A ground-state mean from energy bounds: a compass model on a graph of six sites and seven bonds

Each site has a spin ½ with Pauli matrices X, Y, Z, and a string is a product of these. Enclose ⟨O⟩ in any ground state, for
  (a) H = 2Z₁Z₂ + 3X₁X₃ + 3X₂X₃ + 2Y₃Y₄ + 2Z₄Z₅ + 2X₄X₆ + 3X₅X₆
    O = −Y₃Y₄
  (b) H = Z₁Z₂ + 4X₁X₃ + 4Y₂Y₃ + Z₃Z₄ + 4X₄X₅ + 4Y₄Y₆ + Z₅Z₆
    O = −Z₁Z₂ − Z₃Z₄ − Z₅Z₆
  (c) H = −X₁X₂ − Z₁Z₃ − Y₂Y₃ − X₃X₄ − Z₄Z₅ − Y₄Y₆ − X₅X₆
    O = X₅X₆

Bounds are rounded outwards (lower ones down, upper ones up). Percentages come from the rounded numbers as printed.

(a) For an upper bound, start from the uniform mixture with X₁X₃ = X₂X₃ = X₄X₆ = X₅X₆ = −1. With c = cos θ and s = sin θ, U = exp(iθG/2) has U†PU = cP + i·sPG if P anticommutes with G. Apply U in turn for
  G = Z₄Y₅X₆, c₁ = 12/13, s₁ = 5/13
  G = Z₁Y₂X₃, c₂ = 24/25, s₂ = 7/25
  G = Y₃Z₄X₆, c₃ = 40/41, s₃ = −9/41
Only products of the fixed strings have nonzero means in the starting state, so ⟨Z₁Z₂⟩ = −s₂ = −7/25, ⟨X₁X₃⟩ = ⟨X₂X₃⟩ = −c₂c₃ = −192/205, ⟨Y₃Y₄⟩ = c₁s₃ = −108/533, ⟨Z₄Z₅⟩ = −s₁ = −5/13, ⟨X₄X₆⟩ = −c₁c₃ = −480/533, ⟨X₅X₆⟩ = −c₁ = −12/13. This gives ⟨H⟩ = 2·(−7/25) + 3·(−192/205) + 3·(−192/205) + 2·(−108/533) + 2·(−5/13) + 2·(−480/533) + 3·(−12/13) ≤ −11.9243.

If K = H + λO has ⟨K⟩ ≥ L in every state, then in a ground state λ⟨O⟩ is at least L minus the trial energy.

For λ = 2, K = 2Z₁Z₂ + 3X₁X₃ + 3X₂X₃ + 2Z₄Z₅ + 2X₄X₆ + 3X₅X₆. On any set of mutually anticommuting strings P, Σ⟨P⟩² ≤ 1, because the operator Σ⟨P⟩P has the mean Σ⟨P⟩² and squares to that same number. These inequalities can be added with weights. The weighted sets
  3 × {Z₁Z₂, X₁X₃}
  3 × {Z₁Z₂, X₂X₃}
  2 × {Z₄Z₅, X₄X₆}
  3 × {Z₄Z₅, X₅X₆}
add up to 6⟨Z₁Z₂⟩² + 3⟨X₁X₃⟩² + 3⟨X₂X₃⟩² + 5⟨Z₄Z₅⟩² + 2⟨X₄X₆⟩² + 3⟨X₅X₆⟩² ≤ 11. By Cauchy–Schwarz, with each squared coupling divided by its coefficient in that sum,
  ⟨K⟩² ≤ 11·(4/6 + 9/3 + 9/3 + 4/5 + 4/2 + 9/3) = 2057/15,
so ⟨O⟩ ≥ (−√(2057/15) + 11.9243)/2 ≥ 0.106.

For λ = −4, K = 2Z₁Z₂ + 3X₁X₃ + 3X₂X₃ + 6Y₃Y₄ + 2Z₄Z₅ + 2X₄X₆ + 3X₅X₆. The weighted sets
  3 × {Z₁Z₂, X₁X₃}
  1 × {X₁X₃, Y₃Y₄}
  4 × {X₂X₃, Y₃Y₄}
  3 × {Y₃Y₄, Z₄Z₅, X₄X₆}
  3 × {Z₄Z₅, X₅X₆}
add up to 3⟨Z₁Z₂⟩² + 4⟨X₁X₃⟩² + 4⟨X₂X₃⟩² + 8⟨Y₃Y₄⟩² + 6⟨Z₄Z₅⟩² + 3⟨X₄X₆⟩² + 3⟨X₅X₆⟩² ≤ 14. By Cauchy–Schwarz,
  ⟨K⟩² ≤ 14·(4/3 + 9/4 + 9/4 + 36/8 + 4/6 + 4/3 + 9/3) = 644/3,
so ⟨O⟩ ≤ (√(644/3) − 11.9243)/4 ≤ 0.682.

Hence 0.106 ≤ ⟨O⟩ ≤ 0.682, which is 29% of [−1, 1]. Numerically (uncertified) ⟨O⟩ ≈ 0.285.

(b) For an upper bound, take these blocks side by side (unnormalized, with Z = 1 on ↑):
  6|↑↑↑⟩ + 5|↑↓↓⟩ − 5|↓↑↓⟩ on sites 1, 2 and 3, with ⟨Z₃⟩ = ⟨Z₁Z₂⟩ = −7/43, ⟨X₁X₃⟩ = ⟨Y₂Y₃⟩ = −30/43
  |↑↑↓⟩ − 6|↑↓↑⟩ + 3|↓↑↑⟩ − 4|↓↓↓⟩ on sites 4, 5 and 6, with ⟨Z₄⟩ = 6/31, ⟨X₄X₅⟩ = −22/31, ⟨Y₄Y₆⟩ = −21/31, ⟨Z₅Z₆⟩ = −6/31
A term's mean is the product of its parts' means in the blocks. This gives ⟨H⟩ = −7/43 + 4·(−30/43) + 4·(−30/43) + (−7/43)·(6/31) + 4·(−22/31) + 4·(−21/31) − 6/31 ≤ −11.5176.

For λ = 1/2, K = (1/2)Z₁Z₂ + 4X₁X₃ + 4Y₂Y₃ + (1/2)Z₃Z₄ + 4X₄X₅ + 4Y₄Y₆ + (1/2)Z₅Z₆. The weighted sets
  2 × {Z₁Z₂, X₁X₃, Y₂Y₃}
  1 × {X₁X₃, Y₂Y₃, Z₃Z₄}
  1 × {Z₃Z₄, X₄X₅, Y₄Y₆}
  2 × {X₄X₅, Y₄Y₆, Z₅Z₆}
add up to 2⟨Z₁Z₂⟩² + 3⟨X₁X₃⟩² + 3⟨Y₂Y₃⟩² + 2⟨Z₃Z₄⟩² + 3⟨X₄X₅⟩² + 3⟨Y₄Y₆⟩² + 2⟨Z₅Z₆⟩² ≤ 6. By Cauchy–Schwarz,
  ⟨K⟩² ≤ 6·((1/4)/2 + 16/3 + 16/3 + (1/4)/2 + 16/3 + 16/3 + (1/4)/2) = 521/4,
so ⟨O⟩ ≥ (−√(521/4) + 11.5176)/(1/2) ≥ 0.209.

For λ = −1, K = 2Z₁Z₂ + 4X₁X₃ + 4Y₂Y₃ + 2Z₃Z₄ + 4X₄X₅ + 4Y₄Y₆ + 2Z₅Z₆. The weighted sets
  2 × {Z₁Z₂, X₁X₃, Y₂Y₃}
  1 × {X₁X₃, Y₂Y₃, Z₃Z₄}
  1 × {Z₃Z₄, X₄X₅, Y₄Y₆}
  2 × {X₄X₅, Y₄Y₆, Z₅Z₆}
add up to 2⟨Z₁Z₂⟩² + 3⟨X₁X₃⟩² + 3⟨Y₂Y₃⟩² + 2⟨Z₃Z₄⟩² + 3⟨X₄X₅⟩² + 3⟨Y₄Y₆⟩² + 2⟨Z₅Z₆⟩² ≤ 6. By Cauchy–Schwarz,
  ⟨K⟩² ≤ 6·(4/2 + 16/3 + 16/3 + 4/2 + 16/3 + 16/3 + 4/2) = 164,
so ⟨O⟩ ≤ (√164 − 11.5176) ≤ 1.289.

Hence 0.209 ≤ ⟨O⟩ ≤ 1.289, which is 18% of [−3, 3]. Numerically ⟨O⟩ ≈ 0.532.

(c) For an upper bound, take these blocks side by side:
  7|↑↑↑⟩ + 4|↑↑↓⟩ − 2|↑↓↓⟩ − 2|↓↑↑⟩ + 4|↓↓↑⟩ + 7|↓↓↓⟩ on sites 1, 2 and 3, with ⟨X₃⟩ = ⟨X₁X₂⟩ = 56/69, ⟨Z₁Z₃⟩ = 29/69, ⟨Y₂Y₃⟩ = 28/69
  7|↑↑↑⟩ − 2|↑↓↑⟩ + 4|↑↓↓⟩ + 4|↓↑↑⟩ − 2|↓↑↓⟩ + 7|↓↓↓⟩ on sites 4, 5 and 6, with ⟨X₄⟩ = ⟨X₅X₆⟩ = 56/69, ⟨Y₄Y₆⟩ = 28/69, ⟨Z₄Z₅⟩ = 29/69
This gives ⟨H⟩ = −56/69 − 29/69 − 28/69 − (56/69)·(56/69) − 29/69 − 28/69 − 56/69 ≤ −3.9340.

For λ = 1, K = −X₁X₂ − Z₁Z₃ − Y₂Y₃ − X₃X₄ − Z₄Z₅ − Y₄Y₆. The weighted sets
  1 × {X₁X₂, Z₁Z₃, Y₂Y₃}
  1 × {X₃X₄, Z₄Z₅, Y₄Y₆}
add up to ⟨X₁X₂⟩² + ⟨Z₁Z₃⟩² + ⟨Y₂Y₃⟩² + ⟨X₃X₄⟩² + ⟨Z₄Z₅⟩² + ⟨Y₄Y₆⟩² ≤ 2. By Cauchy–Schwarz,
  ⟨K⟩² ≤ 2·(1 + 1 + 1 + 1 + 1 + 1) = 12,
so ⟨O⟩ ≥ (−√12 + 3.934) ≥ 0.469.

For λ = −2, K = −X₁X₂ − Z₁Z₃ − Y₂Y₃ − X₃X₄ − Z₄Z₅ − Y₄Y₆ − 3X₅X₆. The weighted sets
  3 × {X₁X₂, Z₁Z₃, Y₂Y₃}
  3 × {Z₁Z₃, Y₂Y₃, X₃X₄}
  8 × {Z₄Z₅, Y₄Y₆, X₅X₆}
add up to 3⟨X₁X₂⟩² + 6⟨Z₁Z₃⟩² + 6⟨Y₂Y₃⟩² + 3⟨X₃X₄⟩² + 8⟨Z₄Z₅⟩² + 8⟨Y₄Y₆⟩² + 8⟨X₅X₆⟩² ≤ 14. By Cauchy–Schwarz,
  ⟨K⟩² ≤ 14·(1/3 + 1/6 + 1/6 + 1/3 + 1/8 + 1/8 + 9/8) = 133/4,
so ⟨O⟩ ≤ (√(133/4) − 3.934)/2 ≤ 0.917.

Hence 0.469 ≤ ⟨O⟩ ≤ 0.917, which is 22% of [−1, 1]. Numerically ⟨O⟩ ≈ 0.758.